An angle-dependent inverse-square term in two dimensions

(a) In polar coordinates in two dimensions, let K = −∇² + 16r² + V(θ)/r² with V = 3 − cos θ (ħ²/2m = 1). Decide whether K is bounded below, and if so enclose its lowest energy E₀.
(b) As in (a), with V = 4 − 2 cos θ.
(c) As in (a), with V = 5 − 4 cos θ.

Bounds are rounded outwards (lower ones down, upper ones up). Gaps and percentages come from the rounded numbers as printed.

(a) Let Λ be the lowest level of the angular operator H = −d²/dθ² + V. The radial problem has Λ/r², so by Hardy's inequality K is bounded below if Λ > 0, and not if Λ < 0. The ground state of H has no node, so work among states even in θ. With c = cos θ ∈ [−1, 1], V = 3 − c.

For real W(θ), integrating ‖ψ′ + Wψ‖² by parts gives H = A†A + U, with A = d/dθ + W and U = V + W′ − W². As A†A ≥ 0, Λ ≥ inf U, and a number lies under U if the difference can be written with no negative term. With W = (bc + a) sin θ, U = b²c⁴ + 2abc³ + (a² − b² + 2b)c² + (−2ab + a − 1)c − a² − b + 3, and inf U is largest near a = 0.731 and b = −0.136. For W = (11/15 − 17c/120) sin θ,
  W′ = −17c²/60 + 11c/15 + 17/120 and W² = −289c⁴/14400 + 187c³/900 − 497c²/960 − 187c/900 + 121/225
  U = 289c⁴/14400 − 187c³/900 + 15c²/64 − 53c/900 + 4687/1800
  U − 311/120 = (1 − c)[(49/1100)(c − 11/21)² + c²(7559/52800 − 289c/14400)] ≥ 0
so Λ ≥ 311/120 > 2.5916.

Take ψ = 1 + 4c/5 + c²/5, so that ψ′ = (−2c/5 − 4/5) sin θ. Averaging over the normalized measure, ⟨cⁿ⁺²⟩/⟨cⁿ⟩ = (n + 1)/(n + 2) and odd moments vanish, so ⟨c²⟩ = 1/2 and ⟨c⁴⟩ = 3/8. Then
  norm = ⟨c⁴/25 + 8c³/25 + 26c²/25 + 8c/5 + 1⟩ = 3/200 + 13/25 + 1 = 307/200
  kinetic = ⟨−4c⁴/25 − 16c³/25 − 12c²/25 + 16c/25 + 16/25⟩ = −3/50 − 6/25 + 16/25 = 17/50
  potential = ⟨−c⁵/25 − c⁴/5 − 2c³/25 + 38c²/25 + 19c/5 + 3⟩ = −3/40 + 19/25 + 3 = 737/200
and Λ ≤ (17/50 + 737/200)/(307/200) = 805/307 < 2.6222.

So K is bounded below. Its Friedrichs extension has E₀ = 8(1 + √Λ), which increases with Λ: E₀ ≥ 8(1 + √(311/120)) = 8 + 2√9330/15 > 20.8789 and E₀ ≤ 8(1 + √(805/307)) = 8 + 8√247135/307 < 20.9545.

So 20.8789 ≤ E₀ ≤ 20.9545, a gap of 0.36% of E₀ itself. Numerically (uncertified) E₀ ≈ 20.95286. On the same scale the lower bound misses it by 0.35%, and the upper by 0.0078%.

(b) With c = cos θ ∈ [−1, 1], V = 4 − 2c.

With W = (bc + a) sin θ, U = b²c⁴ + 2abc³ + (a² − b² + 2b)c² + (−2ab + a − 2)c − a² − b + 4, and inf U is largest near a = 1.12 and b = −0.221. For W = (11/10 − c/5) sin θ,
  W′ = −2c²/5 + 11c/10 + 1/5 and W² = −c⁴/25 + 11c³/25 − 117c²/100 − 11c/25 + 121/100
  U = c⁴/25 − 11c³/25 + 77c²/100 − 23c/50 + 299/100
  U − 29/10 = (1 − c)(c − 1/2)²(9/25 − c/25) ≥ 0
so Λ ≥ 29/10 = 2.9.

Take ψ = 1 + 7c/5 + 3c²/5, so that ψ′ = (−6c/5 − 7/5) sin θ. Averaging over the normalized measure, ⟨cⁿ⁺²⟩/⟨cⁿ⟩ = (n + 1)/(n + 2) and odd moments vanish, so ⟨c²⟩ = 1/2 and ⟨c⁴⟩ = 3/8. Then
  norm = ⟨9c⁴/25 + 42c³/25 + 79c²/25 + 14c/5 + 1⟩ = 27/200 + 79/50 + 1 = 543/200
  kinetic = ⟨−36c⁴/25 − 84c³/25 − 13c²/25 + 84c/25 + 49/25⟩ = −27/50 − 13/50 + 49/25 = 29/25
  potential = ⟨−18c⁵/25 − 48c⁴/25 + 2c³/5 + 176c²/25 + 46c/5 + 4⟩ = −18/25 + 88/25 + 4 = 34/5
and Λ ≤ (29/25 + 34/5)/(543/200) = 1592/543 < 2.9319.

So K is bounded below. Its Friedrichs extension has E₀ = 8(1 + √Λ), which increases with Λ: E₀ ≥ 8(1 + √(29/10)) = 8 + 4√290/5 > 21.6235 and E₀ ≤ 8(1 + √(1592/543)) < 21.6982.

So 21.6235 ≤ E₀ ≤ 21.6982, a gap of 0.34% of E₀ itself. Numerically (uncertified) E₀ ≈ 21.69349. On the same scale the lower bound misses it by 0.32%, and the upper by 0.022%.

(c) With c = cos θ ∈ [−1, 1], V = 5 − 4c.

With W = (bc + a) sin θ, U = b²c⁴ + 2abc³ + (a² − b² + 2b)c² + (−2ab + a − 4)c − a² − b + 5, and inf U is largest near a = 1.66 and b = −0.333. For W = (33/20 − 13c/40) sin θ,
  W′ = −13c²/20 + 33c/20 + 13/40 and W² = −169c⁴/1600 + 429c³/400 − 4187c²/1600 − 429c/400 + 1089/400
  U = 169c⁴/1600 − 429c³/400 + 3147c²/1600 − 511c/400 + 1041/400
  U − 93/40 = (1 − c)[(c − 2/3)²(6959/30000 − 169c/1600) + (23763/40000)(c − 434/801)²] ≥ 0
so Λ ≥ 93/40 = 2.325.

Take ψ = 1 + 2c + c², so that ψ′ = (−2c − 2) sin θ. Averaging over the normalized measure, ⟨cⁿ⁺²⟩/⟨cⁿ⟩ = (n + 1)/(n + 2) and odd moments vanish, so ⟨c²⟩ = 1/2 and ⟨c⁴⟩ = 3/8. Then
  norm = ⟨c⁴ + 4c³ + 6c² + 4c + 1⟩ = 3/8 + 3 + 1 = 35/8
  kinetic = ⟨−4c⁴ − 8c³ + 8c + 4⟩ = −3/2 + 4 = 5/2
  potential = ⟨−4c⁵ − 11c⁴ − 4c³ + 14c² + 16c + 5⟩ = −33/8 + 7 + 5 = 63/8
and Λ ≤ (5/2 + 63/8)/(35/8) = 83/35 < 2.372.

So K is bounded below. Its Friedrichs extension has E₀ = 8(1 + √Λ), which increases with Λ: E₀ ≥ 8(1 + √(93/40)) = 8 + 2√930/5 > 20.198 and E₀ ≤ 8(1 + √(83/35)) = 8 + 8√2905/35 < 20.320.

So 20.198 ≤ E₀ ≤ 20.320, a gap of 0.60% of E₀ itself. Numerically (uncertified) E₀ ≈ 20.2594. On the same scale the lower bound misses it by 0.30%, and the upper by 0.30%.